Adsorbed layer on the rectangular lattice, with V₁, V₂, V₅ and W

The infinite rectangular lattice consists of the integer points (x, y), with metric R² = x² + 2y². Each site has an occupation n = 0 or 1, and H = Σ V nᵢnⱼ + Σ W nᵢnⱼnₖ, counting each pair once, with couplings labelled by symmetry class. The particles model adatoms on the hollow sites of an fcc(110) face, ignoring any lower symmetry of the substrate. W acts on every image of the triangle (0,0), (1,0), (2,1) (4 per site).

class | R² | example | pairs per site
1 | 1 | (0,0) to (1,0) | 1
2 | 2 | (0,0) to (0,1) | 1
5 | 6 | (0,0) to (2,1) | 2

Bound the least energy per site E₀ at each coverage θ from 0 to 1, for (V₁, V₂, V₅, W) = (8, −1, −1, 1), (10, −5, 1, 1), (20, −1, 3, 2), (3, −2, 1, 1), (5, 1, 4, 1), (8, 5, 9, 1), (3, 1, −1, 1), (10, 1, −5, −2), (12, 8, −2, −1) and (6, 2, −1, 1).

With spatial averages θ = ⟨n⟩, P = ⟨nᵢnⱼ⟩ and T = ⟨nᵢnⱼnₖ⟩, the energy per site is E = V₁P₁ + V₂P₂ + 2V₅P₅ + 4WT. An inequality that holds in every state of a small cluster can be averaged over all the cluster's symmetry images. That makes it a linear constraint on these moments in any configuration, periodic or not. Below, a, b, c, … are the values on a cluster's sites, in order, and brackets give the classes of their pairs. Coexisting domains of two structures attain the chord between their points (θ, E). Kanamori's method proves a chord to be E₀ by writing E minus the chord as a sum of nonnegative terms.

For (8, −1, −1, 1), E = 8P₁ − P₂ − 2P₅ + 4T. A search of periodic cells suggests these structures, with moments (θ, P₁, P₂, P₅, T):
I: the empty lattice; (0, 0, 0, 0, 0); E = 0
II: particles only where x ≡ 0 mod 2 (2-site cell); (1/2, 0, 1/2, 1/2, 0); E = −3/2
III: vacancies only where x ≡ 0 mod 3 (3-site cell); (2/3, 1/3, 2/3, 1/3, 0); E = 4/3
IV: the full lattice; (1, 1, 1, 1, 1); E = 9

On the pair a (0,0), b (0,1) [in class 2], L₁ = ⟨b(1−a)⟩ = θ − P₂ ≥ 0.
On the triangle a (0,0), b (1,0), c (2,1) [ab in class 1; ac in 5; abc in T], L₂ = ⟨a(1−b)(1−c)⟩ = θ − P₁ − P₅ + T ≥ 0.
Chord I–II is exact, as E + 3θ = L₁ + 2L₂ + 10P₁ + 2T ≥ 0.
On (0,0), (1,0) [in class 1], L₃ = ⟨(1−a)(1−b)⟩ = 1 − 2θ + P₁ ≥ 0.
Chord II–III is exact, as E − (17θ − 10) = L₁ + 2L₂ + 10L₃ + 2T ≥ 0.
On (0,0), (2,1) [in class 5], L₄ = ⟨(1−a)(1−b)⟩ = 1 − 2θ + P₅ ≥ 0.
Chord III–IV is exact, as E − (23θ − 14) = L₁ + 4L₂ + 12L₃ + 2L₄ ≥ 0.

So at chemical potential μ the ground state has θ = 1/2 for −3 < μ < 17 and θ = 2/3 for 17 < μ < 23. A linear program at fixed θ also bounds E₀, starting from the range that the one-site moment leaves each term alone (Fréchet's inequalities). The table gives its bound at the θ of II and III as larger clusters are admitted, and the worst gap there, relative to the 13/4 by which II beats a random arrangement with the same θ, which has E = 7/4.

θ | 1/2 | 2/3 | gap
each term alone (Fréchet) | −3/2 | 2/3 | 21%
plus L on ≤ 3 sites | −3/2 | 4/3 | 0

For (10, −5, 1, 1), E = 10P₁ − 5P₂ + 2P₅ + 4T. The candidates are:
I: θ = 0, E = 0
V: particles only where x ≡ 0 mod 3 (3-site cell); (1/3, 0, 1/3, 0, 0); E = −5/3
II: θ = 1/2, E = −3/2
III: θ = 2/3, E = 2/3
IV: θ = 1, E = 11

Chord I–V is exact, as E + 5θ = 5L₁ + 10P₁ + 2P₅ + 4T ≥ 0.
On the parallelogram a (0,1), b (0,0), c (−1,0), d (1,1) [bc, da in 1; ab in 2; cd in 5], one of a = b, b ≠ c, c ≠ d, d ≠ a must fail. Their failure rates obey (2θ − 2P₂) + 2(1 − 2θ + 2P₁) + (1 − 2θ + 2P₅) ≥ 1, or L₅ = 1 − 2θ + 2P₁ − P₂ + P₅ ≥ 0.
Chord V–II is exact, as E − (θ − 2) = 3L₁ + 2L₅ + 6P₁ + 4T ≥ 0.
Chord II–III is exact, as E − (13θ − 8) = 3L₁ + 6L₃ + 2L₅ + 4T ≥ 0.
Chord III–IV is exact, as E − (31θ − 20) = 5L₁ + 4L₂ + 14L₃ + 6L₄ ≥ 0.
So θ = 1/3 for −5 < μ < 1, θ = 1/2 for 1 < μ < 13 and θ = 2/3 for 13 < μ < 31. At θ = 1/2 the linear program's bound, with Fréchet's inequalities always kept, drops from −3/2 to −5/2 without L₅. No other single L matters there.

For (20, −1, 3, 2), E = 20P₁ − P₂ + 6P₅ + 8T. The candidates are:
I: θ = 0, E = 0
V: θ = 1/3, E = −1/3
VI: particles only where x + y ≡ 0 mod 2 (2-site cell); (1/2, 0, 0, 0, 0); E = 0
III: θ = 2/3, E = 8
IV: θ = 1, E = 33

Chord I–V is exact, as E + θ = L₁ + 20P₁ + 6P₅ + 8T ≥ 0.
Chord V–VI is exact, as E − (2θ − 1) = L₅ + 18P₁ + 5P₅ + 8T ≥ 0.
Chord VI–III is exact, as E − (48θ − 24) = 18L₃ + 5L₄ + L₅ + 8T ≥ 0.
Chord III–IV is exact, as E − (75θ − 42) = L₁ + 8L₂ + 28L₃ + 14L₄ ≥ 0.
So θ = 1/3 for −1 < μ < 2, θ = 1/2 for 2 < μ < 48 and θ = 2/3 for 48 < μ < 75. At θ = 1/2 the linear program's bound drops from 0 to −1/2 without L₅. No other single L matters there.

For (3, −2, 1, 1), E = 3P₁ − 2P₂ + 2P₅ + 4T. The candidates are:
I: θ = 0, E = 0
V: θ = 1/3, E = −2/3
VII: particles only where x ≡ 0, 1 mod 4 (4-site cell); (1/2, 1/4, 1/2, 0, 0); E = −1/4
III: θ = 2/3, E = 1/3
IV: θ = 1, E = 7

Chord I–V is exact, as E + 2θ = 2L₁ + 3P₁ + 2P₅ + 4T ≥ 0.
Chord V–VII is exact, as E − ((5/2)θ − 3/2) = (1/2)L₁ + (3/2)L₅ + (1/2)P₅ + 4T ≥ 0.
Chord VII–III is exact, as E − ((7/2)θ − 2) = (1/2)L₁ + (1/2)L₄ + (3/2)L₅ + 4T ≥ 0.
Chord III–IV is exact, as E − (20θ − 13) = 2L₁ + 4L₂ + 7L₃ + 6L₄ ≥ 0.
So θ = 1/3 for −2 < μ < 5/2, θ = 1/2 for 5/2 < μ < 7/2 and θ = 2/3 for 7/2 < μ < 20.

For (5, 1, 4, 1), E = 5P₁ + P₂ + 8P₅ + 4T. The candidates are:
I: θ = 0, E = 0
VI: θ = 1/2, E = 0
III: θ = 2/3, E = 5
VIII: vacancies only where 2x + y ≡ 0 mod 4 (4-site cell); (3/4, 1/2, 1/2, 1/2, 1/4); E = 8
IV: θ = 1, E = 18

Chord I–VI is exact, as E = 5P₁ + P₂ + 8P₅ + 4T ≥ 0.
On the parallelogram a (−1,0), b (0,0), c (0,1), d (1,1) [bc in 2; ad in 5; abd, acd in T], L₆ = ⟨abcd + a(1−b)(1−c)(1−d) + (1−a)(1−b)(1−c)⟩ = 1 − 2θ + P₂ − P₅ + 2T ≥ 0.
Chord VI–III is exact, as E − (30θ − 15) = 5L₃ + 9L₄ + L₆ + 2T ≥ 0.
Chord III–VIII is exact, as E − (36θ − 19) = 2L₂ + 7L₃ + 11L₄ + L₆ ≥ 0.
On the sites of L₁, L₇ = ⟨(1−a)(1−b)⟩ = 1 − 2θ + P₂ ≥ 0.
Chord VIII–IV is exact, as E − (40θ − 22) = 4L₂ + 9L₃ + 12L₄ + L₇ ≥ 0.
So θ = 1/2 for 0 < μ < 30, θ = 2/3 for 30 < μ < 36 and θ = 3/4 for 36 < μ < 40.

For (8, 5, 9, 1), E = 8P₁ + 5P₂ + 18P₅ + 4T. The candidates are:
I: θ = 0, E = 0
VI: θ = 1/2, E = 0
VIII: θ = 3/4, E = 33/2
IV: θ = 1, E = 35

Chord I–VI is exact, as E = 8P₁ + 5P₂ + 18P₅ + 4T ≥ 0.
Chord VI–VIII is exact, as E − (66θ − 33) = 8L₃ + 20L₄ + 2L₆ + 3L₇ ≥ 0.
Chord VIII–IV is exact, as E − (74θ − 39) = 4L₂ + 12L₃ + 22L₄ + 5L₇ ≥ 0.
So θ = 1/2 for 0 < μ < 66 and θ = 3/4 for 66 < μ < 74.

For (3, 1, −1, 1), E = 3P₁ + P₂ − 2P₅ + 4T. The candidates are:
I: θ = 0, E = 0
IX: particles only where x + 2y ≡ 0 mod 4 (4-site cell); (1/4, 0, 0, 1/4, 0); E = −1/2
II: θ = 1/2, E = −1/2
III: θ = 2/3, E = 1
VIII: θ = 3/4, E = 2
IV: θ = 1, E = 6

Chord I–IX is exact, as E + 2θ = 2L₂ + 5P₁ + P₂ + 2T ≥ 0.
On a (0,0), b (1,0), c (2,0), d (0,1), e (1,1), add these lines, whose means follow the arrows:
  d − (a + b + e) → −2θ
  ab → P₁
  ad + be → 2P₂
  −2cd → −2P₅
  ae − bd → 0, in a further class 3, with R² = 3
  2bcd + cde → 3T
Over 2⁵ states the least sum is −1, so L₈ = 1 − 2θ + P₁ + 2P₂ − 2P₅ + 3T ≥ 0.
Chord IX–II is exact, as E + 1/2 = L₂ + (1/2)L₈ + (7/2)P₁ + (3/2)T ≥ 0.
Chord II–III is exact, as E − (9θ − 5) = L₁ + 3L₃ + 2L₆ ≥ 0.
Chord III–VIII is exact, as E − (12θ − 7) = 2L₂ + 5L₃ + L₄ + L₆ ≥ 0.
Chord VIII–IV is exact, as E − (16θ − 10) = 4L₂ + 7L₃ + 2L₄ + L₇ ≥ 0.
So θ = 1/4 for −2 < μ < 0, θ = 1/2 for 0 < μ < 9, θ = 2/3 for 9 < μ < 12 and θ = 3/4 for 12 < μ < 16.

For (10, 1, −5, −2), E = 10P₁ + P₂ − 10P₅ − 8T. The candidates are:
I: θ = 0, E = 0
IX: θ = 1/4, E = −5/2
II: θ = 1/2, E = −9/2
X: vacancies only where x + 2y ≡ 0 mod 4 (4-site cell); (3/4, 1/2, 1/2, 3/4, 1/2); E = −6
IV: θ = 1, E = −7

On (0,0), (1,0), (2,1) [ab in class 1; abc in T], L₉ = ⟨ab(1−c)⟩ = P₁ − T ≥ 0.
Chord I–IX is exact, as E + 10θ = 10L₂ + 18L₉ + 2P₁ + P₂ ≥ 0.
Chord IX–II is exact, as E − (−8θ − 1/2) = 9L₂ + (1/2)L₈ + (37/2)L₉ ≥ 0.
On the sites of L₈, add:
  −2(a + b + e) → −6θ
  ab + de → 2P₁
  ad + be → 2P₂
  −2cd → −2P₅
  ae − bd → 0, in class 3
  2bcd → 2T
Over 2⁵ states the least sum is −3, so L₁₀ = 3 − 6θ + 2P₁ + 2P₂ − 2P₅ + 2T ≥ 0.
Chord II–X is exact, as E − (−6θ − 3/2) = 9L₂ + 18L₉ + (1/2)L₁₀ ≥ 0.
Chord X–IV is exact, as E − (−4θ − 3) = 10L₂ + 2L₃ + L₇ + 18L₉ ≥ 0.
So θ = 1/4 for −10 < μ < −8, θ = 1/2 for −8 < μ < −6 and θ = 3/4 for −6 < μ < −4. At θ = 1/2 the linear program's bound drops from −9/2 to −9 without L₉. No other single L matters there.

For (12, 8, −2, −1), E = 12P₁ + 8P₂ − 4P₅ − 4T. The candidates are:
I: θ = 0, E = 0
IX: θ = 1/4, E = −1
VI: θ = 1/2, E = 0
X: θ = 3/4, E = 5
IV: θ = 1, E = 12

Chord I–IX is exact, as E + 4θ = 4L₂ + 8L₉ + 8P₁ + 8P₂ ≥ 0.
Chord IX–VI is exact, as E − (4θ − 2) = 2L₈ + 10L₉ + 4P₂ ≥ 0.
Chord VI–X is exact, as E − (20θ − 10) = 4L₇ + 8L₉ + 2L₁₀ ≥ 0.
Chord X–IV is exact, as E − (28θ − 16) = 4L₂ + 8L₃ + 8L₇ + 8L₉ ≥ 0.
So θ = 1/4 for −4 < μ < 4, θ = 1/2 for 4 < μ < 20 and θ = 3/4 for 20 < μ < 28. At θ = 1/2 the linear program's bound drops from 0 to −4 without L₉. No other single L matters there.

For (6, 2, −1, 1), E = 6P₁ + 2P₂ − 2P₅ + 4T. The candidates are:
I: θ = 0, E = 0
IX: θ = 1/4, E = −1/2
VI: θ = 1/2, E = 0
VIII: θ = 3/4, E = 4
IV: θ = 1, E = 10

Chord I–IX is exact, as E + 2θ = 2L₂ + 8P₁ + 2P₂ + 2T ≥ 0.
Chord IX–VI is exact, as E − (2θ − 1) = L₈ + 5P₁ + T ≥ 0.
Chord VI–VIII is exact, as E − (16θ − 8) = 6L₃ + 2L₆ ≥ 0.
Chord VIII–IV is exact, as E − (24θ − 14) = 4L₂ + 10L₃ + 2L₄ + 2L₇ ≥ 0.
So θ = 1/4 for −2 < μ < 2, θ = 1/2 for 2 < μ < 16 and θ = 3/4 for 16 < μ < 24.

The searches whose results were kept took 0.6 s.